Completing the square for HeH₇⁸⁺ as a hexagonal umbrella

Nucleus 1 (charge 1) is at (0,0,0); nuclei 2–7 (charge 1) are at height z = −1.2, 2 from the z axis, at azimuths 0°, 60°, …, 300°; nucleus 8 (charge 2) is at (0,0,2.4). They are held fixed. An electron in ℝ³, at distances r₁, …, r₈ from them, has H = −½Δ − 1/r₁ − … − 1/r₇ − 2/r₈ in atomic units. We bound its ground energy E from below by an inequality that holds point by point.

Bounds are rounded outwards (lower ones down, upper ones up). Gaps, and the percentages of them closed, come from the printed numbers.

For any real vector field F, ‖∇ψ + Fψ‖² ≥ 0 shows that E is at least the infimum of W = V + ½div F − ½|F|², V being H's potential. With unit vectors uᵢ pointing away from the nuclei, div uᵢ = 2/rᵢ. So F = u₁ + u₂ + u₃ + u₄ + u₅ + u₆ + u₇ + 2u₈ cancels V exactly, but reaches |F| = 9 far away and proves only E ≥ −40.5.

The point group C₆v makes the sites within {2–7} equivalent. The distances are
site | to 1 | to 2 | to 3 | to 4 | to 5 | to 6 | to 7 | to 8
1 | 0 | 2.33 | 2.33 | 2.33 | 2.33 | 2.33 | 2.33 | 2.4
2 | 2.33 | 0 | 2 | 3.46 | 4 | 3.46 | 2 | 4.12
8 | 2.4 | 4.12 | 4.12 | 4.12 | 4.12 | 4.12 | 4.12 | 0

Keep those cusps but let F = Σ fᵢuᵢ weaken with tᵢ = rᵢ/(rᵢ + 2.5). Then V + ½div F = Σ [(fᵢ − Zᵢ)/rᵢ + ½uᵢ·∇fᵢ], Zᵢ being the charges. Tuning the coefficients, and then searching among round ones nearby, gives
f₁ = 1 − 0.9t₁ − 2t₁² − 1.2t₁(t₂+t₃+t₄+t₅+t₆+t₇) + 2.2t₁t₈,
f₂ = 1 − 2.4t₂ − 4.8t₂² − 0.7t₂t₁ + 4t₂(t₃+t₇) + 0.8t₂(t₄+t₆) − 1.9t₂t₅ + 0.2t₂t₈,
f₈ = 2 − 3.6t₈ − 2.5t₈² − 1.7t₈t₁ + 1.5t₈(t₂+t₃+t₄+t₅+t₆+t₇),
and the others by symmetry. Far away every t is 1, so Σ fᵢ = (−6.9) + 6×1 + 3.2 = 2.3 and W = −2.645. At some nearer points, in floating point, with W from the two rounded columns before it:
point | all tᵢ | all fᵢ | V + ½div F | ½F² | W
centroid | 0.19 0.46 0.46 0.46 0.46 0.46 0.46 0.55 | 0.35 0.50 0.50 0.50 0.50 0.50 0.50 1.35 | −3.752 | 0.353 | −4.105
midway 2–3 | 0.46 0.29 0.29 0.51 0.59 0.59 0.51 0.62 | −0.74 0.71 0.71 0.06 0.46 0.46 0.06 0.93 | −3.620 | 0.369 | −3.989
midway 1–2 | 0.32 0.32 0.42 0.52 0.55 0.52 0.42 0.56 | −0.15 0.72 0.41 0.35 0.50 0.35 0.41 1.22 | −3.803 | 0.220 | −4.023
midway 1–8 | 0.32 0.56 0.56 0.56 0.56 0.56 0.56 0.32 | −0.57 0.47 0.47 0.47 0.47 0.47 0.47 2.01 | −3.251 | 0.083 | −3.334
midway 2–4 | 0.38 0.41 0.29 0.41 0.51 0.55 0.51 0.60 | −0.37 0.37 0.75 0.37 0.31 0.49 0.31 0.96 | −3.828 | 0.231 | −4.059
At a nucleus W stays finite, but can depend on the direction of approach: −4.06 ± 0.02 at 1, −3.85 ± 0.33 at 2 and −3.96 ± 0.21 at 8. The lowest value that a search finds is −4.205, at the distances 2.5, 4.4, 4.2, 3.9, 3.9, 4.2, 4.5, 0.63 from the nuclei. Points prove nothing between them, so interval arithmetic covers space, up to symmetry, with about 40000 boxes, and proves W ≥ −4.21 in all of them and beyond. Hence E ≥ −4.21.

W is concave in the coefficients, so tuning them is a convex problem. The proved floors below come from unrounded coefficients, tuned with a penalty on their size and a margin far away to spare boxes; the last column is the optimum without those, on sample points and uncertified. If ten million boxes give no proof, the penalty is raised, and the table counts only the last try. Gaps are measured from the top of −4.012 ≤ E ≤ −3.983, which 17 Sturmian shells give in 1.8 s.
terms in fᵢ | coefficients | E ≥ | gap/(−E) | boxes | time | optimum
tᵢ | 3 | −5.61 | 41% | 3000 | 0.2 s | −5.55
up to tᵢ² | 6 | −4.99 | 25% | 200000 | 0.6 s | −4.96
up to tᵢ⁴ | 12 | −4.32 | 8.5% | 200000 | 0.6 s | −4.31
up to tᵢ², tᵢtⱼ | 15 | −4.15 | 4.2% | 200000 | 2.0 s | −4.14
up to tᵢ³, tᵢtⱼ | 18 | −4.092 | 2.7% | 1000000 | 7.9 s | −4.089
up to tᵢ⁴, tᵢtⱼ, tᵢ²tⱼ, tᵢtⱼ² | 39 | −4.08 | 2.4% | 700000 | 6.5 s | −4.026

From the optimum −4.96, two more powers of tᵢ close 67% of the gap, and the products tᵢtⱼ instead close 84%. In the second row, 66% of the optimum's Lagrange multipliers sit within 0.125 of {2–7}, where W swings over −4.11 ± 0.86 with the direction. With the products that swing is ± 0.30. Leaving out one product and its symmetric partners widens the fourth row's optimal gap by under a fifth for t₁t₂ (2.33 apart), t₁t₈ (2.4 apart), t₂t₃ (2 apart), t₂t₄ (3.46 apart), t₂t₅ (4 apart) or t₂t₈ (4.12 apart).